The best shape of cluster for the Hubbard model on the simple cubic lattice at n = 1

Spin-½ electrons move on an infinite three-dimensional lattice. The bond vectors, in the lattice basis, are (1,0,0), (0,1,0), (0,0,1). Each site has six bonds.

  H = −Σ_bonds t T_ij + Σ_sites (U/2) q_i²,

with T_ij = Σ_σ (c†_iσ c_jσ + h.c.) and q_i = n_i − 1. Here t = 1 and U = 1. There is n = 1 electron per site, and e is the ground-state energy per site.

Which of these clusters of five sites gives the highest lower bound on e? Sites are named by position, so 100 is the site at (1,0,0).
  (a) 000 001 002 011 111
  (b) 000 001 010 101 110
  (c) 001 010 011 012 021
  (d) 000 001 010 011 100

Bounds are rounded outwards (lower ones down, upper ones up). Gaps come from the printed numbers.

Averaging a ground state over the lattice's symmetries keeps its energy and gives equivalent terms equal means. So if a cluster operator h has the same total coefficient, for each type of term, as one cell of H, then e = ⟨h⟩, which is at least the lowest level λ of h over all sectors of particle number and Sᶻ. Particle–hole symmetry makes a chemical potential unnecessary. A cluster's means refer to the lowest state of h, or to a mixture if there are several. A cell has three bonds, so with the sites numbered as listed, equal weights are:
cluster | bonds | shape | weight of a bond | of a site
(a) | 12 23 24 45 | tree | 3/4 | 1/5
(b) | 12 13 24 35 | path | 3/4 | 1/5
(c) | 13 23 34 35 | star | 3/4 | 1/5
(d) | 12 13 15 24 34 | 4-ring, one dangling site | 3/5 | 1/5

Upper bounds come from trial states. Uncorrelated sites, filled at random so as to minimize just the on-site terms, have energy 0. A Hartree–Fock state with no appreciable local spins and about equal densities on all sites gives e ≤ −1.7529. Separate rods holding 2/3 of the bonds, in matrix-product states of bond dimension 50, give e ≤ −1.3553. A gap is the distance from a lower bound to −1.7529, relative to the energy 1.7529 gained over the uncorrelated sites.

N lists the particle numbers in one optimal mixture, with uncertified probabilities.
cluster | equal weights | optimized weights | gap | N | seconds
(a) | −3.7008 | −3.2232 | 84% | 3 (0.056), 4 (0.180), 5 (0.521), 6 (0.180), 7 (0.056), others (0.007) | 0.2
(b) | −3.8703 | −3.7563 | 114% | 4 (0.20), 5 (0.60), 6 (0.20) | 0.1
(c) | −2.8648 | −2.7604 | 57% | 2 (0.02), 3 (0.06), 4 (0.26), 5 (0.31), 6 (0.26), 7 (0.07), 8 (0.02) | <0.1
(d) | −3.1393 | −2.7971 | 60% | 3 (0.01), 4 (0.10), 5 (0.78), 6 (0.10), 7 (0.01) | 0.2

Cluster (c) is best either way. More bonds do not settle it: (d) has 5, against 4 in (c). Reweighting helps (a) most, by 0.4776.

The weights of (b) round to
  h = −2(T_12 + T_13)/2 − (T_24 + T_35)/2 + 0.19 q_1² + 0.32(q_2² + q_3²)/2 − 0.01(q_4² + q_5²)/2.
With 0, 1, 2, … electrons the lowest levels are about 0.50, −1.17, −2.72, −3.26, −3.756, −3.756, −3.756, −3.26, −2.72, −1.17, 0.50. The proved minimum gives e ≥ −3.7564. A separate certificate, not shown, has less rounded coefficients, and its own minimum over all particle numbers gives −3.7563.

The weights of (d) round to
  h = −1.51(T_12 + T_13)/2 − 0.06 T_15 − 1.43(T_24 + T_34)/2 + 0.31 q_1² + 0.22 q_4² − 0.03 q_5².
The levels are about 0.50, −1.11, −2.65, −2.792, −2.799, −2.799, −2.799, −2.792, −2.65, −1.11, 0.50. The proved minimum gives e ≥ −2.7986. A separate certificate with less rounded coefficients gives −2.7971.

For (c), h is the sum over rows of the coefficient times the average of the operators.
operators | equal share | mean at equal shares (uncertified) | optimized coefficient, rounded
q_i², total 0.5:
  q_1², q_2², q_4², q_5² | 4/5 | 0.21 | 0
  q_3² | 1/5 | 0.49 | 0.5
The terms that leave no choice add −3(T_13 + T_23 + T_34 + T_35)/4.
The levels are about 0.50, −1.27, −2.760, −2.760, −2.760, −2.760, −2.760, −2.760, −2.760, −1.27, 0.50. The proved minimum gives e ≥ −2.7604. Equal weights let ⟨q_3²⟩ exceed ⟨q_1²⟩ by 0.28, and the optimum brings both to about 0.46.

The gap 1.0075 of (c) splits among the terms of H by the difference of their uncertified means:
term | coefficient per site | mean in the bound | in the best trial state | part of the gap
T_ij | −3 | 0.997 | 0.668 | 0.987
q_i² | 0.5 | 0.458 | 0.500 | 0.021

Two shapes can share H, each adding its own λ. Pairing (c) with (a), (b) or (d) gains nothing at this precision.

Result: −2.7604 ≤ e ≤ −1.7529, a gap of 57%. The lower bound comes from cluster (c), as worked above.

With U tripled, the optimized bounds become (a) −2.7944, (b) −3.3058, (c) −2.3424 and (d) −2.4409, so the lead is unchanged.